A wire network of six cells at flux 1/5 per square

1 · · ·
2 3 4 5
6 · · ·

Equal digits mark the unit squares of one cell, and thin wires follow the cells' outlines. With f = 1/5 flux quanta per square, bound the lowest eigenvalue λ of (−i d/ds − a)², where a is the vector potential along a wire and junctions are Kirchhoff. In a superconductor, λ sets the Little–Parks shift of Tc.

Bounds are rounded outwards (lower ones down, upper ones up). Percentages come from the printed bounds.

From the picture's lower left corner, the junctions are at A(0, 2), B(1, 2), C(2, 2), D(3, 2), E(0, 1), F(1, 1), G(2, 1), H(3, 1). A ring of length P whose flux is δ from an integer costs at least (2πδ/P)². Share out each wire's kinetic energy among rings:

cells enclosed | wires | P | flux | level | share | share×level ≥
1 | AB AB′ | 4 | 1/5 | π²/100 | 1/2 | 0.049
5 | DH DH′ | 4 | 1/5 | π²/100 | 1/2 | 0.049
6 | EF EF′ | 4 | 1/5 | π²/100 | 1/2 | 0.049
1, 2 | AB′ AE BF EF | 6 | 2/5 | 4π²/225 | 1/4 | 0.043
2, 6 | AB AE BF EF′ | 6 | 2/5 | 4π²/225 | 1/4 | 0.043
3, 4 | BC BF CD DH FG GH | 6 | 2/5 | 4π²/225 | 1/2 | 0.087
4, 5 | CD CG DH′ GH | 6 | 2/5 | 4π²/225 | 1/2 | 0.087
1, 2, 3 | AB′ AE BC CG EF FG | 8 | 3/5 | π²/100 | 1/4 | 0.024
2, 3, 6 | AB AE BC CG EF′ FG | 8 | 3/5 | π²/100 | 1/4 | 0.024

No wire's shares may exceed 1 in all, and each wire collects share×level from every ring through it. The phase θ is for later.

wire | cells beside it | ℓ | θ = 2πf∫x dy | share used | cost per probability
AB | 1, 2 | 1 | 0 | 1 | 0.049 + 0.043 + 0.024 = 0.116
AB′ | 1 | 3 | −2π/5 | 1 | 0.049 + 0.043 + 0.024 = 0.116
AE | 2 | 1 | 0 | 1 | 0.043 + 0.043 + 0.024 + 0.024 = 0.134
BC | 3 | 1 | 0 | 1 | 0.087 + 0.024 + 0.024 = 0.135
BF | 2, 3 | 1 | −2π/5 | 1 | 0.043 + 0.043 + 0.087 = 0.173
CD | 4 | 1 | 0 | 1 | 0.087 + 0.087 = 0.174
CG | 3, 4 | 1 | −4π/5 | 1 | 0.087 + 0.024 + 0.024 = 0.135
DH | 4, 5 | 1 | −6π/5 | 1 | 0.049 + 0.087 = 0.136
DH′ | 5 | 3 | −8π/5 | 1 | 0.049 + 0.087 = 0.136
EF | 2, 6 | 1 | 0 | 1 | 0.049 + 0.043 + 0.024 = 0.116
EF′ | 6 | 3 | 2π/5 | 1 | 0.049 + 0.043 + 0.024 = 0.116
FG | 3 | 1 | 0 | 1 | 0.087 + 0.024 + 0.024 = 0.135
GH | 4 | 1 | 0 | 1 | 0.087 + 0.087 = 0.174

The cheapest wire bounds the whole, so λ ≥ 0.116, set by AB, AB′, EF and EF′. From above, London's trial state has constant modulus. If its phase winds (0, 0, 0, 0, 0, 0) times around the cells, its loop currents 2πj obey Kirchhoff's equations, with lengths as resistances and winding − flux as the source:

4j₁ − j₂ = −1/5
−j₁ + 4j₂ − j₃ − j₆ = −1/5
−j₂ + 4j₃ − j₄ = −1/5
−j₃ + 4j₄ − j₅ = −1/5
−j₄ + 4j₅ = −1/5
−j₂ + 4j₆ = −1/5

Thus j ≈ (−0.0787, −0.1149, −0.1022, −0.0939, −0.0735, −0.0787), and Σj×(right side) ≈ 0.1084. Times 4π², over the total length 19, this gives λ ≤ 0.2253. The windings (0, 1, 0, 0, 0, 0) give the next-lowest value, 0.3906.

Solving on each wire gives an exact count. The levels below k² number Σ⌊kℓ/π⌋ plus the negative pivots of the Hermitian matrix with diagonal Σ cot kℓ and off-diagonals −Σexp(iθ)/sin kℓ.

Here every kℓ is below π, so only the pivots count.

k | pivots, A to H | count
0.4681 | 4.12, 4.32, 4.80, 3.10, 2.29, 1.92, 2.16, 0.0014 | 0
0.4682 | 4.12, 4.32, 4.80, 3.10, 2.29, 1.92, 2.16, −0.0010 | 1

The count gives 0.219117 ≤ λ ≤ 0.219212. The rings reach 53% of that upper bound, and London's exceeds it by 2.8%.

The three methods at this and other fields:

flux f | rings' bound, best shares | λ | London's bound | windings
1/20 | 0.00924 | 0.0140 to 0.0141 | 0.0141 | (0, 0, 0, 0, 0, 0)
1/10 | 0.0369 | 0.0561 to 0.0562 | 0.0564 | (0, 0, 0, 0, 0, 0)
1/5 | 0.120 | 0.219117 to 0.219212 | 0.226 | (0, 0, 0, 0, 0, 0)
3/10 | 0.156 | 0.362 to 0.363 | 0.434 | (0, 1, 0, 0, 0, 0)
2/5 | 0.213 | 0.428 to 0.429 | 0.497 | (0, 1, 0, 1, 0, 0)
1/2 | 0.308 | 0.518 to 0.519 | 0.570 | (0, 1, 0, 1, 0, 0)